Energy bounds for the spin-½ XX–Ising chain with random bonds

An infinite chain has spins Sₙ of length ½ (ħ = 1). A bond of type A adds SˣₙSˣₙ₊₁ + SʸₙSʸₙ₊₁ to H, and one of type B adds 0.75 SᶻₙSᶻₙ₊₁. Each bond is independently A with probability 1/3. Bound the ground-state energy per site, e.

Bounds are rounded outwards (lower ones down, upper ones up). Gaps come from the printed bounds.

Share each term equally among the windows of three spins that hold it. H is the sum of the windows' operators, so e is at least the mean of their lowest levels.

bonds | frequency | operator | lowest level
AA | 1/9 | 0.5 (Sˣ₁Sˣ₂ + Sʸ₁Sʸ₂) + 0.5 (Sˣ₂Sˣ₃ + Sʸ₂Sʸ₃) | −√2/4 ≈ −0.3536
AB | 2/9 | 0.5 (Sˣ₁Sˣ₂ + Sʸ₁Sʸ₂) + 0.375 Sᶻ₂Sᶻ₃ | −√73/32 ≈ −0.2670
BA | 2/9 | 0.375 Sᶻ₁Sᶻ₂ + 0.5 (Sˣ₂Sˣ₃ + Sʸ₂Sʸ₃) | −√73/32 ≈ −0.2670
BB | 4/9 | 0.375 Sᶻ₁Sᶻ₂ + 0.375 Sᶻ₂Sᶻ₃ | −0.1875

So e ≥ −0.2413.

On four spins equal shares give −0.2374. Shares may depend on the word, if they still add up along the chain. These optimized and rounded ones do better:

bonds | frequency | operator | lowest level
AAA | 1/27 | 0.25 (Sˣ₁Sˣ₂ + Sʸ₁Sʸ₂) + 0.5 (Sˣ₂Sˣ₃ + Sʸ₂Sʸ₃) + 0.25 (Sˣ₃Sˣ₄ + Sʸ₃Sʸ₄) | −√2/4 ≈ −0.3536
AAB | 2/27 | 0.25 (Sˣ₁Sˣ₂ + Sʸ₁Sʸ₂) + 0.5 (Sˣ₂Sˣ₃ + Sʸ₂Sʸ₃) + 0.25 Sᶻ₃Sᶻ₄ | −0.3004
ABA | 2/27 | 0.25 (Sˣ₁Sˣ₂ + Sʸ₁Sʸ₂) + 0.25 Sᶻ₂Sᶻ₃ + 0.25 (Sˣ₃Sˣ₄ + Sʸ₃Sʸ₄) | −√17/16 ≈ −0.2577
ABB | 4/27 | 0.25 (Sˣ₁Sˣ₂ + Sʸ₁Sʸ₂) + 0.5 Sᶻ₂Sᶻ₃ | −√2/8 ≈ −0.1768
BAA | 2/27 | 0.25 Sᶻ₁Sᶻ₂ + 0.5 (Sˣ₂Sˣ₃ + Sʸ₂Sʸ₃) + 0.25 (Sˣ₃Sˣ₄ + Sʸ₃Sʸ₄) | −0.3004
BAB | 4/27 | 0.25 Sᶻ₁Sᶻ₂ + 0.5 (Sˣ₂Sˣ₃ + Sʸ₂Sʸ₃) + 0.25 Sᶻ₃Sᶻ₄ | −√5/8 ≈ −0.2795
BBA | 4/27 | 0.5 Sᶻ₂Sᶻ₃ + 0.25 (Sˣ₃Sˣ₄ + Sʸ₃Sʸ₄) | −√2/8 ≈ −0.1768
BBB | 8/27 | 0.75 Sᶻ₂Sᶻ₃ | −0.1875

So e ≥ −0.2261.

From above, cut the chain into blocks in symmetrized ground states, so that cut bonds average to zero. For example, open blocks have ground energies −0.500 for A, −0.188 for B, −1.118 for AAA, −0.826 for AAB, −1.017 for ABA, −0.722 for ABB, −0.625 for BAB and −0.563 for BBB. Cuts chosen from left to right, each after seeing the bonds of the longest allowed block and the next bond, give e ≤ −0.162 for blocks of up to 2 spins, −0.191 for 4, −0.201 for 6, −0.206 for 8 and −0.2092 for 10.

In the optimized lower bounds below, each window may pass to the next any operator on their common spins, which can beat the shares printed above. A gap is the distance to −0.2092, as a fraction of |e| ≈ 0.2092.

spins | words | equal shares | gap | optimized | gap | time
3 | 4 | −0.2413 | 15% | −0.2413 | 15% | 0.1 s
4 | 8 | −0.2374 | 13% | −0.224 | 7.1% | 0.6 s
5 | 16 | −0.232 | 11% | −0.221 | 5.6% | 2 s
6 | 32 | −0.230 | 9.9% | −0.2186 | 4.5% | 15 s

Hence −0.2186 ≤ e ≤ −0.2092. The lower bound comes from the optimized windows of six spins in this table, by a separate certificate that is not printed. As an uncertified estimate, a matrix-product state on a typical sample of 1500 bonds has −0.218 per site.